The order of the low levels of CHeH⁷⁺ (line, R = 0.5 bohr)

Two electrons move in the continuum around fixed nuclei: C, H and He lie on a line in that order, with spacing R, where R = 0.5. In atomic units Ĥ = h₁ + h₂ + 1/r₁₂, with h = −∇²/2 − 6/r_C − 1/r_H − 2/r_He. Energies omit the nuclear repulsion, 2/0.5 + 6/0.5 + 12/1 = 28. The point group is C∞v, of whose rotations about the z axis only multiples of 45° are used to sort the states. Levels are numbered 1¹Σ⁺, 2¹Σ⁺, … in each sector. How much of their order can be proved?

Bounds are rounded outwards (lower ones down, upper ones up). Gaps come from the printed numbers.

The states of h below −1.96 are counted by the eigenvalues above 1 of its Birman–Schwinger kernel. Expanding that in 1950 Sturmians, with a bound on the rest, shows that eigenvalue number 31 is at most 0.965, so there are only 30: 10×σ + 6×π + 3×δ + φ. Gaussian orbitals |i⟩ approximate those, and 4×σ + 2×π more allow for correlation. Bounds on their residuals prove h ≥ Σ eᵢ|i⟩⟨i| − 1.96(1 − P), where P projects on all 38. These are the main ones used below, with their radius about the centre of charge, their mean inverse distance from each kind of centre (which shows where they sit) and their e:

orbital | √⟨r²⟩ | ⟨1/r_C⟩ | ⟨1/r_H⟩ | ⟨1/r_He⟩ | e
1σ | 0.387 | 5.98 | 2.07 | 1.02 | −22.050
2σ | 0.682 | 1.64 | 2.52 | 2.27 | −10.317
1π | 0.805 | 1.65 | 1.44 | 0.99 | −7.657
3σ | 1.05 | 1.62 | 1.09 | 0.73 | −6.854
4σ | 1.0 | 1.33 | 1.41 | 1.78 | −5.655
2π | 1.3 | 0.96 | 1.00 | 1.02 | −4.537
5σ | 1.5 | 0.85 | 1.02 | 0.92 | −4.432
1δ | 1.4 | 0.85 | 0.84 | 0.73 | −4.025
3π | 1.8 | 0.81 | 0.75 | 0.60 | −3.732
6σ | 2.1 | 0.78 | 0.61 | 0.47 | −3.402

Without repulsion a configuration has its bare energy, the sum of its e. A state with an electron outside P is only known to lie above −22.050 − 1.96 = −24.010, a ceiling on every bound from these orbitals. Bazley's projection restores part of the repulsion: by Cauchy–Schwarz, 1/r₁₂ is at least the operator that is (Q r₁₂ Q)⁻¹ on a set Q of configurations and 0 elsewhere, so that replacement lowers every level. Here Q holds all 1444 products, and the true Ĥ in the same space gives upper bounds (19 s). Each gap is relative to the level's distance below the one-electron ion at −22.047.

level | leading configuration (uncertified) | its bare energy | lower | upper | gap
1¹Σ⁺ | (1σ)² 99% | −22.050 − 22.050 = −44.100 | −40.851 | −40.497 | 1.9%
1³Σ⁺ | 1σ 2σ 99% | −22.050 − 10.317 = −32.367 | −31.057 | −31.034 | 0.26%
2¹Σ⁺ | 1σ 2σ 98% | −22.050 − 10.317 = −32.367 | −30.863 | −30.786 | 0.88%
1³Π | 1σ 1π 98% | −22.050 − 7.657 = −29.707 | −28.323 | −28.284 | 0.63%
1¹Π | 1σ 1π 97% | −22.050 − 7.657 = −29.707 | −28.187 | −28.098 | 1.5%
2³Σ⁺ | 1σ 3σ 98% | −22.050 − 6.854 = −28.904 | −27.670 | −27.640 | 0.54%
3¹Σ⁺ | 1σ 3σ 96% | −22.050 − 6.854 = −28.904 | −27.515 | −27.427 | 1.6%
3³Σ⁺ | 1σ 4σ 97% | −22.050 − 5.655 = −27.705 | −26.642 | −26.600 | 0.92%
4¹Σ⁺ | 1σ 4σ 95% | −22.050 − 5.655 = −27.705 | −26.524 | −26.424 | 2.3%
4³Σ⁺ | 1σ 5σ 97% | −22.050 − 4.432 = −26.482 | −25.725 | −25.702 | 0.63%
2³Π | 1σ 2π 97% | −22.050 − 4.537 = −26.587 | −25.715 | −25.683 | 0.88%
5¹Σ⁺ | 1σ 5σ 96% | −22.050 − 4.432 = −26.482 | −25.705 | −25.668 | 1.0%
2¹Π | 1σ 2π 96% | −22.050 − 4.537 = −26.587 | −25.692 | −25.646 | 1.3%
1³Δ | 1σ 1δ 97% | −22.050 − 4.025 = −26.075 | −25.311 | −25.252 | 1.8%
1¹Δ | 1σ 1δ 97% | −22.050 − 4.025 = −26.075 | −25.310 | −25.247 | 2.0%
3³Π | 1σ 3π 96% | −22.050 − 3.732 = −25.782 | −25.069 | −25.043 | 0.87%
3¹Π | 1σ 3π 94% | −22.050 − 3.732 = −25.782 | −25.039 | −24.994 | 1.5%
5³Σ⁺ | 1σ 6σ 95% | −22.050 − 3.402 = −25.452 | −24.806 | −24.780 | 0.95%

The same calculation puts every other level at −24.764 or above, so exactly 5·1 + 4·2 + 5·3 + 4·6 = 52 states lie lower, counting each level's spin and spatial degeneracy. The proved order is 1¹Σ⁺ < 1³Σ⁺ < 2¹Σ⁺ < 1³Π < 1¹Π < 2³Σ⁺ < 3¹Σ⁺ < 3³Σ⁺ < 4¹Σ⁺ < {4³Σ⁺, 2³Π, 5¹Σ⁺, 2¹Π} < {1³Δ, 1¹Δ} < 3³Π < 3¹Π < 5³Σ⁺, with chains of overlapping enclosures in braces. Within braces, 4³Σ⁺ lies below 2¹Π. Repulsion puts 4³Σ⁺ below 2¹Π, although 1σ 5σ starts 0.105 above 1σ 2π.

Separate Temple–Lehmann bounds with correlated Gaussians narrow 1¹Σ⁺ to [−40.5124724, −40.5124097], 1³Σ⁺ to [−31.036965, −31.036699] and 1³Π to [−28.29034, −28.28892].

Where one configuration makes up at least half of both a triplet and a singlet of the same symmetry, the best of these enclosures test Hund's rule. The means are those of the pure configuration in each spin:

configuration | levels | ⟨r₁₂⟩ | ⟨1/r₁₂⟩ | singlet − triplet | lower level
1σ 2σ | 1³Σ⁺, 2¹Σ⁺ | 0.855, 0.808 | 1.36, 1.66 | [0.173699, 0.250965] | triplet
1σ 1π | 1³Π, 1¹Π | 0.812, 0.760 | 1.47, 1.73 | [0.10192, 0.19234] | triplet
1σ 3σ | 2³Σ⁺, 3¹Σ⁺ | 0.919, 0.891 | 1.30, 1.57 | [0.125, 0.243] | triplet
1σ 4σ | 3³Σ⁺, 4¹Σ⁺ | 1.13, 1.11 | 1.12, 1.31 | [0.076, 0.218] | triplet
1σ 5σ | 4³Σ⁺, 5¹Σ⁺ | 1.50, 1.50 | 0.800, 0.841 | [−0.003, 0.057] | undecided
1σ 2π | 2³Π, 2¹Π | 1.29, 1.29 | 0.929, 0.972 | [−0.009, 0.069] | undecided
1σ 1δ | 1³Δ, 1¹Δ | 1.37, 1.37 | 0.851, 0.858 | [−0.058, 0.064] | undecided
1σ 3π | 3³Π, 3¹Π | 1.66, 1.65 | 0.762, 0.820 | [0.004, 0.075] | triplet